Exactly solvable pieces for the spin-1/2 Heisenberg model on a four-coordinated cubic net, J = (1, 1)

Spins 1/2 sit on an infinite four-coordinated cubic net. Its 3D cell has twelve sites (A1 to A12), and A9(1,0,1) is A9 shifted by (1,0,1) cells. Each cell's 24 bonds form two symmetry classes:
class 1, J₁ = 1: A1–A2, A1–A7, A2–A4, A3–A10, A3–A12, A4–A7, A5–A6, A5–A8, A6–A9, A8–A9, A10–A11, A11–A12 (making squares)
class 2, J₂ = 1: A1–A3, A1–A9(1,0,1), A2–A5, A2–A12, A3–A9(0,0,1), A4–A6, A4–A10(1,1,0), A5–A12(0,1,0), A6–A10(0,0,−1), A7–A8(1,0,1), A7–A11(1,1,0), A8–A11(0,1,0) (making chains)
H = Σ J Sᵢ·Sⱼ counts each bond once, with ħ = 1. Bound the ground-state energy per site, e.

Decimal bounds are rounded outwards (lower ones down, upper ones up). Gaps and percentages come from the printed numbers.

Let cₖ be the mean of ⟨S·S⟩ over class k. The classes have 1 and 1 bonds per site, so e = c₁ + c₂. An operator inequality on a small piece, averaged over its symmetry copies, constrains c₁ and c₂ in any state. Minimizing e under such constraints gives a lower bound. A piece's sites are numbered as listed, and a sum of spins shares its letter with its quantum number.

Single bonds allow −3/4 ≤ c₁, c₂ ≤ 1/4, so e ≥ −3/2, with the optimum c = (−3/4, −3/4).

Stars.
(a) On the four-arm star {A1, A2, A3, A7, A9(1,0,1)}, K = S₂+S₃+S₄+S₅ and T = S₁+K give S₁·K = (1/2)T(T+1) − (1/2)K(K+1) − 3/8, with minimum −3/2 at (K, T) = (2, 3/2) (next −1 at (1, 1/2), then 0 at (0, 1/2)). Its bonds 1–2, 1–4 (class 1) and 1–3, 1–5 (class 2) give 2c₁ + 2c₂ ≥ −3/2, which the last optimum's −3 violates.
By (a), e = (1/2)(2c₁ + 2c₂) ≥ −3/4, now at c = (−1/4, −1/2).

Complete multipartite pieces.
(b) On the square {A1, A12, A2, A3} (opposite corners first), K = S₁+S₂, L = S₃+S₄ and T = K+L give K·L = (1/2)T(T+1) − (1/2)L(L+1) − (1/2)K(K+1), with minimum −2 at (K, L, T) = (1, 1, 0) (next −1 at (1, 1, 1)). Its bonds 1–3, 2–4 (class 1) and 1–4, 2–3 (class 2) give 2c₁ + 2c₂ ≥ −2, which the last optimum's −3/2 satisfies.
They gain nothing, as c = (−1/4, −1/2) still satisfies both inequalities kept for these pieces. The other is 4c₁ ≥ −2, from equal weights on the square {A1, A4, A2, A7} (opposite corners first).

Trial states give upper bounds.
Point the spins in a plane, with A1 at 0°, A2 at 180°, A3 at 150°, A4 at 0°, A5 at 30°, A6 at 210°, A7 at 180°, A8 at 210°, A9 at 30°, A10 at 330°, A11 at 150°, A12 at 330°, and turn them by 270°, 270° and 270° per cell along the three axes. Then c₁ = (1/4)cos 180° and c₂ = (1/4)cos 150°, so e ≤ −0.4665.
Put A2, A6, A7, A8, A10 and A12 down and A1, A3, A4, A5, A9 and A11 up, reversing with each step along the third axis. Then 12 of 12 and 10 of 12 bonds are antiparallel, so c = (−1/4, −1/6) and e ≤ −5/12 < −0.4166.
On each antiparallel bond, with i up and j down, now apply exp(−2iθ SˣᵢSʸⱼ), and write s = sin θ, u = cos θ. These gates commute, and a partner of spin S shortens a site's mean spin by u^(2S). Summing 2S over a site's partners gives m = 3 (A1, A2, A3, A12) and 4 (A4, A5, A6, A7, A8, A9, A10, A11). With g = uᵐ⁻¹, a gated bond's ⟨S·S⟩ is multiplied by gᵢgⱼ + s(gᵢ + gⱼ), and any other's by u^(2S) for each partner that its ends don't share:
  c₁ = −(1/24)u⁴ − (1/12)u⁵ − (1/8)u⁶ − (1/6)su² − (1/3)su³
  c₂ = −(1/12)u⁵ − (1/12)u⁶ − (1/12)su² − (1/3)su³
At s = 0.3, c ≈ (−0.3268, −0.2382) and e ≤ −0.5650.
Or isolate the squares {A1, A4, A2, A7}, {A3, A11, A10, A12} and {A5, A9, A6, A8}, repeated in every cell. Rotation-averaged ground states make all other bonds vanish. On {A1, A4, A2, A7}, the levels are those of (b). So e ≤ (−3 × 2)/12 = −1/2 = −0.5.

Each row keeps the pieces above it, except in the last column. Gaps run from the exact fractions above to the −0.5650 of the gated state, relative to its magnitude.
pieces added | inequalities kept for these pieces (the strongest for each left side) | e ≥ | gap | e ≥ from these and single bonds
single bonds | 4 | −1.5000 | 165% | −1.5000
stars | 5 | −0.7500 | 33% | −0.7500
complete multipartite pieces | 2 | −0.7500 | 33% | −1.0000
The last column also rests on:
  for complete multipartite pieces, e = (1/2)(2c₁ + 2c₂) ≥ −1
Of the inequalities kept in all rows together, four aren't printed above, as no bound in the table needs them.

So −0.7500 ≤ e ≤ −0.5650. With e ≤ −0.5650, single bonds and the lettered inequalities force c₁ ≤ 0.185; c₂ ≤ 0.185.

Varying J₂ alone also uses:
  2c₁ ≥ −1, from equal weights on the two-arm star {A1, A2, A7}
  c₁ + 2c₂ ≥ −5/4, from equal weights on the three-arm star {A1, A2, A3, A9(1,0,1)}
The bound is then a broken line:
J₂ | optimal c | e ≥
0 to 1 | (−1/2, −1/4) | −1/2 − (1/4)J₂
1 to 2 | (−1/4, −1/2) | −1/4 − (1/2)J₂